A sum of squares for free fermions on an infinite chain of linked squares

The c are fermion operators, and n = c†c. The number of particles is free. H is the sum of h over all shifts of the site numbers by multiples of 4. Enclose the ground-state energy per cell, e₀, for
  h = −n₂ − n₃ − (c†₁c₂ + c†₁c₃ + c†₂c₄ + c†₃c₄ + 3c†₄c₅ + h.c.)

Bounds are rounded outwards (lower ones down, upper ones up). Percentages come from the rounded numbers as printed.

The aim is to write the energy as a constant plus squares A†A, whose means cannot be negative. H is unchanged by complex conjugation and shifts. Average the ground state over the group that these generate, and write ≃ between operators that then have equal means. Then h ≃ −n₂ − n₃ − 2c†₁c₂ − 2c†₁c₃ − 2c†₂c₄ − 2c†₃c₄ − 6c†₄c₅. Take
  A₁ = c₂ + c₃ − c₅ + c₆ + c₇
    A₁†A₁ = n₂ + n₃ + n₅ + n₆ + n₇ + (c†₂c₃ − c†₂c₅ + c†₂c₆ + c†₂c₇ − c†₃c₅ + c†₃c₆ + c†₃c₇ − c†₅c₆ − c†₅c₇ + c†₆c₇ + h.c.) ≃ n₁ + 2n₂ + 2n₃ − 2c†₁c₂ − 2c†₁c₃ + 4c†₂c₃ − 2c†₂c₅ + 2c†₂c₆ + 2c†₂c₇ − 2c†₃c₅ + 2c†₃c₆ + 2c†₃c₇
  A₂ = c₂ + c₃ − 4c₄ + 4c₅ − c₆ − c₇
    A₂†A₂ = n₂ + n₃ + 16n₄ + 16n₅ + n₆ + n₇ + (c†₂c₃ − 4c†₂c₄ + 4c†₂c₅ − c†₂c₆ − c†₂c₇ − 4c†₃c₄ + 4c†₃c₅ − c†₃c₆ − c†₃c₇ − 16c†₄c₅ + 4c†₄c₆ + 4c†₄c₇ − 4c†₅c₆ − 4c†₅c₇ + c†₆c₇ + h.c.) ≃ 16n₁ + 2n₂ + 2n₃ + 16n₄ − 8c†₁c₂ − 8c†₁c₃ + 4c†₂c₃ − 8c†₂c₄ + 8c†₂c₅ − 2c†₂c₆ − 2c†₂c₇ − 8c†₃c₄ + 8c†₃c₅ − 2c†₃c₆ − 2c†₃c₇ − 32c†₄c₅ + 8c†₄c₆ + 8c†₄c₇
  A₃ = 3c†₂ + 3c†₃ + 8c†₄ + 7c†₅ + 2c†₆ + 2c†₇
    A₃†A₃ = 139 − 9n₂ − 9n₃ − 64n₄ − 49n₅ − 4n₆ − 4n₇ − (9c†₂c₃ + 24c†₂c₄ + 21c†₂c₅ + 6c†₂c₆ + 6c†₂c₇ + 24c†₃c₄ + 21c†₃c₅ + 6c†₃c₆ + 6c†₃c₇ + 56c†₄c₅ + 16c†₄c₆ + 16c†₄c₇ + 14c†₅c₆ + 14c†₅c₇ + 4c†₆c₇ + h.c.) ≃ 139 − 49n₁ − 13n₂ − 13n₃ − 64n₄ − 28c†₁c₂ − 28c†₁c₃ − 26c†₂c₃ − 48c†₂c₄ − 42c†₂c₅ − 12c†₂c₆ − 12c†₂c₇ − 48c†₃c₄ − 42c†₃c₅ − 12c†₃c₆ − 12c†₃c₇ − 112c†₄c₅ − 32c†₄c₆ − 32c†₄c₇
  A₄ = 2c†₂ + 2c†₃ − 2c†₅ − 3c†₆ − 3c†₇
    A₄†A₄ = 30 − 4n₂ − 4n₃ − 4n₅ − 9n₆ − 9n₇ − (4c†₂c₃ − 4c†₂c₅ − 6c†₂c₆ − 6c†₂c₇ − 4c†₃c₅ − 6c†₃c₆ − 6c†₃c₇ + 6c†₅c₆ + 6c†₅c₇ + 9c†₆c₇ + h.c.) ≃ 30 − 4n₁ − 13n₂ − 13n₃ − 12c†₁c₂ − 12c†₁c₃ − 26c†₂c₃ + 8c†₂c₅ + 12c†₂c₆ + 12c†₂c₇ + 8c†₃c₅ + 12c†₃c₆ + 12c†₃c₇
  A₅ = c†₂ − c†₃
    A₅†A₅ = 2 − n₂ − n₃ + (c†₂c₃ + h.c.) ≃ 2 − n₂ − n₃ + 2c†₂c₃
Let W = 2A₁†A₁ + 8A₂†A₂ + 2A₃†A₃ + 3A₄†A₄ + 35A₅†A₅, and compare it with the energy term by term:
operator | coefficient in W | in 80h
c†₁c₂ | 2·(−2) + 8·(−8) + 2·(−28) + 3·(−12) = −160 | −160
c†₁c₃ | 2·(−2) + 8·(−8) + 2·(−28) + 3·(−12) = −160 | −160
c†₂c₄ | 8·(−8) + 2·(−48) = −160 | −160
c†₃c₄ | 8·(−8) + 2·(−48) = −160 | −160
c†₄c₅ | 8·(−32) + 2·(−112) = −480 | −480
n₂ | 2·2 + 8·2 + 2·(−13) + 3·(−13) + 35·(−1) = −80 | −80
n₃ | 2·2 + 8·2 + 2·(−13) + 3·(−13) + 35·(−1) = −80 | −80
c†₂c₃ | 2·4 + 8·4 + 2·(−26) + 3·(−26) + 35·2 = −20 | 0
c†₂c₅ | 2·(−2) + 8·8 + 2·(−42) + 3·8 = 0 | 0
c†₂c₆ | 2·2 + 8·(−2) + 2·(−12) + 3·12 = 0 | 0
c†₂c₇ | 2·2 + 8·(−2) + 2·(−12) + 3·12 = 0 | 0
c†₃c₅ | 2·(−2) + 8·8 + 2·(−42) + 3·8 = 0 | 0
c†₃c₆ | 2·2 + 8·(−2) + 2·(−12) + 3·12 = 0 | 0
c†₃c₇ | 2·2 + 8·(−2) + 2·(−12) + 3·12 = 0 | 0
n₁ | 2 + 8·16 + 2·(−49) + 3·(−4) = 20 | 0
n₄ | 8·16 + 2·(−64) = 0 | 0
c†₄c₆ | 8·8 + 2·(−32) = 0 | 0
c†₄c₇ | 8·8 + 2·(−32) = 0 | 0
1 | 2·139 + 3·30 + 35·2 = 438 | 0
So 80h ≃ W − 438 − 20n₁ + 20c†₂c₃. As ⟨W⟩ ≥ 0 and products of n's have means in [0, 1] and the other terms in [−½, ½], e₀ ≥ (−438 − 20 − 10)/80 = −5.85.

For an upper bound, take the state (unnormalized; a ket lists its sites' occupations, and its own creation operators stand in the order of those sites), repeated every four sites:
  |1110⟩ + 4|1101⟩ + 4|1011⟩ + |0111⟩ on sites 2, 4, 5 and 7, with ⟨c†₅c₇⟩ = ⟨c†₂c₄⟩ = 2/17, ⟨c†₄c₅⟩ = 8/17, ⟨n₂⟩ = ⟨n₇⟩ = 33/34
The blocks are created one after another. Between two of them, hopping has mean 0, and densities are independent. This gives −4·(2/17) − 6·(8/17) = −56/17 from the hopping and −2·(33/34) = −33/17 from the site terms. So ⟨h⟩ = −89/17 ≤ −5.2352.

Hence −5.85 ≤ e₀ ≤ −5.2352, a gap of 19% of the energy that the trial state gains by hopping (3.294). A ring of 12 sites gives −5.522 (uncertified).